Delsarte–Yudin and Cohn–Woo three-point bounds for 35 particles on the sphere S⁷ with the Riesz repulsion 1/√r

N = 35 classical particles lie on the unit sphere in ℝ⁸, and r is the chord between two. The energy E sums 1/√r over all 595 pairs, and E₀ is its minimum.

Bounds are rounded outwards (lower ones down, upper ones up). The percentages that pairs and triples leave or close come from the printed bounds.

With t = x·y = 1 − r²/2, a pair has f(t) = 1/(2 − 2t)^(1/4). The zonal polynomials of S⁷ are P₁ = t, P₂ = (8t² − 1)/7, P₃ = (10t³ − 3t)/7, P₄ = (40t⁴ − 20t² + 1)/21, … By the addition theorem, each structure factor S_k = 1 + (2/35) Σ_pairs P_k(t) is a sum of squares. For h = Σ c_k P_k,
E = 612.5 c₀ − 17.5 h(1) + Σ_pairs (f − h) + 17.5 Σ_(k≥1) c_k S_k,
so E₀ ≥ 612.5 c₀ − 17.5 h(1) if h ≤ f and c₁, c₂, … ≥ 0.

Where should h touch f? The uniform moments are ⟨t^j⟩ = 0, 1/8, 0, 3/80, … If S₁ to S_m vanished, a particle's 34 partners would have Σ t^j = 35⟨t^j⟩ − 1 = −1, 27/8, −1, 5/16, … up to j = m. Rule m, the Gauss or Radau quadrature for these sums, puts w partners at each root t of a polynomial. As f's derivatives are nonnegative, its Hermite interpolant there is an h ≤ f. Each has c_k ≥ 0, and proves E₀ ≥ 17.5 Σ w f. The last column is the rule's own 1 + Σ w P_(m+1)(t), which no real configuration can make negative. All entries are calculated from the unrounded t and w.
m | polynomial | t (w) | f(t) | lower bound | S_(m+1)
1 | 34t + 1 | −1/34 (34) | 0.8348 | 496.72 | −3.8
2 | (t + 1)(264t − 19) | −1 (3.22), 0.072 (30.78) | 0.7071, 0.8567 | 501.34 | −3.1
3 | 208t² + 56t − 19 | −0.465 (11.59), 0.196 (22.41) | 0.7643, 0.8881 | 503.293 | 0.50
At m = 4 the rule needs w = −0.81 at t = −1. Rule 3 has S₅ = 2.0, S₆ = 1.3, S₇ = 0.39, S₈ = 0.94, S₉ = 1.2, and nothing negative up to k = 16, so by duality those degrees add nothing.

For an explicit h of degree 3, round the nodes to −0.5, −0.5, 0.2, 0.2 (doubled where h is tangent). Calculated unrounded and shown to 6 decimals, f's divided differences are
order 0: 0.759836, 0.759836, 0.88914, 0.88914
order 1: 0.126639, 0.18472, 0.277856
order 2: 0.082972, 0.133052
order 3: 0.071542
h = 0.759836 + 0.126639(t + 0.5) + 0.082972(t + 0.5)² + 0.071542(t + 0.5)²(t − 0.2)
= 0.840321 + 0.213189t + 0.140206t² + 0.071542t³
= 0.857847 + 0.234651 P₁ + 0.12268 P₂ + 0.050079 P₃.
Here f − h = (t + 0.5)²(t − 0.2)² f⁽⁴⁾(ξ)/24 ≥ 0, h(1) = 1.26526 and E₀ ≥ 503.28.

Could real particles follow rule 3? Call its shells A, B. The polynomials ℓ_a = Σ ℓ_ak P_k that are 1 on shell a and 0 on the others are 0.2966 − 1.5112 P₁, 0.7034 + 1.5112 P₁. Sums of their products would be uniform averages, so a pair in shell c, at t, would carry 35 Σ ℓ_ak ℓ_bk P_k(t)/n_k − ℓ_a(1)δ_bc − ℓ_b(1)δ_ac triangles with the other sides a and b, where n_k = 1, 8 counts harmonics. The table uses the unrounded t and ℓ.
ab on c | Gram determinant | count
AA on A | 0.148 | 0.857
AB on A | 0.613 | 9.738
BB on A | 0.67 | 12.668
AA on B | 0.613 | 5.039
AB on B | 0.67 | 6.555
BB on B | 0.9 | 14.85
The counts aren't all integers. About one particle, each of its B partners would see others at azimuthal cosines −0.524 (×6.555), 0.164 (×14.85), so (from the unrounded values) their structure factors on S⁶ would start 0, 0, 0.18, 0.9, 1.93, 0.95.

For three distinct particles x, y, z let u = x·y, v = x·z, p = y·z − uv and q = (1 − u²)(1 − v²). The zonal polynomials of the azimuths about x become Q₀ = 1, Q₁ = p, Q₂ = (7p² − q)/6, Q₃ = (3p³ − pq)/2, Q₄ = (33p⁴ − 18p²q + q²)/16, Q₅ = (143p⁵ − 110p³q + 15pq²)/48, … Averaged over triples, M_k[i, j] = 33⟨u^i v^j Q_k⟩ + ⟨u^(i+j) (1 − u²)^k⟩ is positive semidefinite, by the same addition theorem, and the Gram determinant requires q ≥ p². A semidefinite program adds this up to total degree D, and interval arithmetic verifies its bound.
D | moments | nearest shells t (w) with w > 0.06, uncertified | lower bound | seconds
6 | 22 | −0.47 (11.6), 0.2 (22.4) | no gain | 0.07
8 | 40 | −0.47 (11.6), 0.2 (22.4) | no gain | 0.2
10 | 66 | −0.47 (11.6), 0.2 (22.4) | no gain | 0.6
12 | 101 | −0.47 (11.6), 0.2 (22.4) | no gain | 1.1

The best of 1000 numerical descents has, numerically, 8 kinds of site, with t from −0.692 to 0.353. Its verified energy gives 503.293 ≤ E₀ ≤ 503.427. Random positions average 512.936, so the correlation energy (the amount that the upper bound saves) is 9.509. Pairs alone leave 1.4% of the correlation energy. Triples close 0% of that at D = 6, 0% at D = 8, 0% at D = 10 and 0% at D = 12, leaving 1.4%.